Two-dimensional H₂⁺ at a bond length of 0.6 in a trap, odd in z: finding a lower bound with a short, complete proof

An electron moves in the xz plane around two fixed nuclei on the z axis: A, of charge 1, at z = −0.3, and B, of charge 1, at z = 0.3. Its distances are a from A, b from B and r from the origin. A harmonic trap of frequency 3 is centred on the origin. E is the lowest level that is odd in z. In atomic units, without the constant Coulomb energy between A and B,
  H = −∇²/2 + V, with V = −1/a − 1/b + 9r²/2.
A large variational calculation gives E ≈ 0.94104 (computed). The task is to prove a lower bound without a basis set.

Use the elliptic coordinates λ = 5(a + b)/3 and μ = 5(a − b)/3, and let p = λ² − μ², so that λ ≥ 1, −1 ≤ μ ≤ 1 and V = 81(−1 + λ² + μ²)/200 − 20λ/(3p). The lowest state is unique and has no nodes beyond those that its symmetry forces, so it is χ times a function of λ and μ that is even in μ, where χ = z. As ∇²χ = 0, ∇²(χf) = χΔf, where Δf = ∇²f + 2∇χ·∇f/χ. Then
  |∇λ|² = 100(λ² − 1)/(9p), |∇μ|² = 100(1 − μ²)/(9p), ∇λ·∇μ = 0, Δλ = 100λ/(3p) − 200/(9λp), Δμ = 200/(9μp) − 100μ/(3p).

The local energy of φ = χ exp(−S) is
  W = Hφ/φ = V + ΔS/2 − |∇S|²/2.
For any state ψ of this form, integration by parts gives ⟨ψ|H − W|ψ⟩ = ∫|∇ψ − ψ∇φ/φ|²/2 ≥ 0, so E ≥ inf W (Barta's inequality). Here S must be finite inside the region. It may have cusps, but no kink across a line, which would add a delta function to W. To be checked by hand, the proof must be short, so allow at most 30 terms in the numerator of W minus a constant, as one fraction in λ and μ. Limits are for ε → 0⁺. Proved bounds are rounded outwards.

A beam search adds simple terms to S one at a time, within that limit, with constants sized from the variational calculation. At each step it keeps up to three forms of S, judged by their gap to the computed E and the length of the numerator, and in all it tries about 190. The steps below retrace the start of the winning form, and show in hindsight that all but the last fall short of the final bound. Each new term is compared with others that are picked afterwards, from those that do clearly worse, or from the best few of those that are too long for the search.

Start with S = αλ, for which
  W = −100α/(9λp) − 50α²(λ² − 1)/(9p) + 81(−1 + λ² + μ²)/200 + 10(5α − 2)λ/(3p).
A search over simple configurations finds a few that bound inf W from above.
  At λ = 1, μ = 0 (between A and B, in the midplane), W is W₁ = 50α/9 − 20/3.
  At λ = 2, μ = 1 (on the axis, 0.30 from B), W is W₂ = −50α²/9 + 250α/27 − 1271/450.
So inf W ≤ 2W₁/5 + 3W₂/5 = −10α²/3 + 70α/9 − 3271/750 = 593/3375 − 5(6α − 7)²/54. Whatever the coefficients, that is at most 0.18.

Some candidates for a term βf, with all the coefficients optimized (computed):
  f | terms in the numerator | best β | inf W
  λμ⁴ | 14 | −0.0034 | −0.08
  ln(λ) | 8 | 0.35 | 0.20
  μ⁴/λ² | 15 | −0.0020 | −0.07
Another candidate within the limit, 1/λ², does better at this step. But the winning form has f = ln(λ), for which Δf = 100(2 − 1/λ²)/(9p), so that S = αλ + β ln(λ) and
  W = −50β(λ² − 1)/(9λ²p) − 100β/(9λ²p) − 100α/(9λp) + 50β/(3p) + 81(−1 + λ² + μ²)/200 + 10(5α − 2)λ/(3p) − 50(β/λ + α)²(λ² − 1)/(9p).
A search over simple configurations finds a few that bound inf W from above.
  At λ = 1, μ = 0 (between A and B, in the midplane), W is W₁ = 50α/9 + 50β/9 − 20/3.
  At λ = 2, μ = 0 (in the midplane), W is W₂ = −25α²/6 − 25αβ/6 − 25β²/24 + 125α/18 + 175β/72 − 1271/600.
So inf W ≤ 3W₁/11 + 8W₂/11 = −100α²/33 − 100αβ/33 − 25β²/33 + 650α/99 + 325β/99 − 2771/825 = 5869/29700 − 25(12α + 6β − 13)²/1188. Whatever the coefficients, that is at most 0.2.

Some candidates for a term γf, with all the coefficients optimized (computed):
  f | terms in the numerator | best γ | inf W
  λ² | 9 | 0.13 | 0.58
  μ²/(1 + μ²) | 32 | 0.014 | 0.32
  μ²/(5 + λ) | 22 | 0.047 | 0.28
The winning form has f = λ², for which Δf = 200(4λ² − 3)/(9p), so that S = αλ + β ln(λ) + γλ².
The winning form has one more term, μ²/(5 + λ), which raises inf W to about 0.871 (computed). But no short proof is found beyond this step, so stop here.
This step's optimum has α ≈ 0.192, β ≈ 0.857 and γ ≈ 0.127. To leave room to round the coefficients, aim for E ≥ 0.53.

Round the coefficients to fractions one at a time, optimizing the rest again. Repeat with larger denominators, and keep the shortest proof found. With S = 0.2λ + 0.85 ln(λ) + 0.125λ²,
  p(V − 0.53) = −20λ/3 − 187λ²/200 + 81λ⁴/200 + 187μ²/200 − 81μ⁴/200
  pΔS/2 = −85/(18λ²) − 20/(9λ) + 95/18 + 10λ/3 + 50λ²/9
  p|∇S|²/2 = 50(0.85/λ + 0.2 + 0.25λ)²(λ² − 1)/9
The variables separate, as p(W − 0.53) = F + G with
  F = −17/(24λ²) − 1/(3λ) + 277/72 − 14λ/3 + 1073λ²/450 − 5λ³/9 + 13λ⁴/225
  G = 187μ²/200 − 81μ⁴/200
Numerically, F is lowest near λ = 1.00, at 0.026, and G near μ = 0.00, at 0.000. As p > 0, it is enough to prove F ≥ 0.01 and G ≥ −0.01.
Clearing the denominators of F,
  N = 1800λ²(F − 0.01) = −1275 − 600λ + 6907λ² − 8400λ³ + 4292λ⁴ − 1000λ⁵ + 104λ⁶
Put λ = 1 + v, with v ≥ 0. Then
  N = 28 + 806v − 981v² + 848v³ + 852v⁴ − 376v⁵ + 104v⁶
Rounding each coefficient down gives N ≥ 20Q, where
  Q = 1 + 40v − 50v² + 40v³ + 40v⁴ − 20v⁵ + 5v⁶
    Its terms come closest to cancelling near v = 3.1, so try simple squares, including some that are small there, and choose among them by linear programming:
    = v(4 + 3v)(5 − 10v + 3v²)²/6 + 1 + 70v/3 + 25v²/6 + 10v³/3 + 15v⁴ + 4v⁵ + v⁶/2
Clearing the denominators of G,
  M = 200(0.01 + G) = 2 + 187μ² − 81μ⁴
Using the symmetry, take 0 ≤ μ ≤ 1. Then
  M = 81μ²(1 − μ²) + 2 + 106μ²
In the final forms, every term is a product of squares and of factors that are nonnegative in the allowed ranges, so W ≥ 0.53 everywhere, and E ≥ 0.53.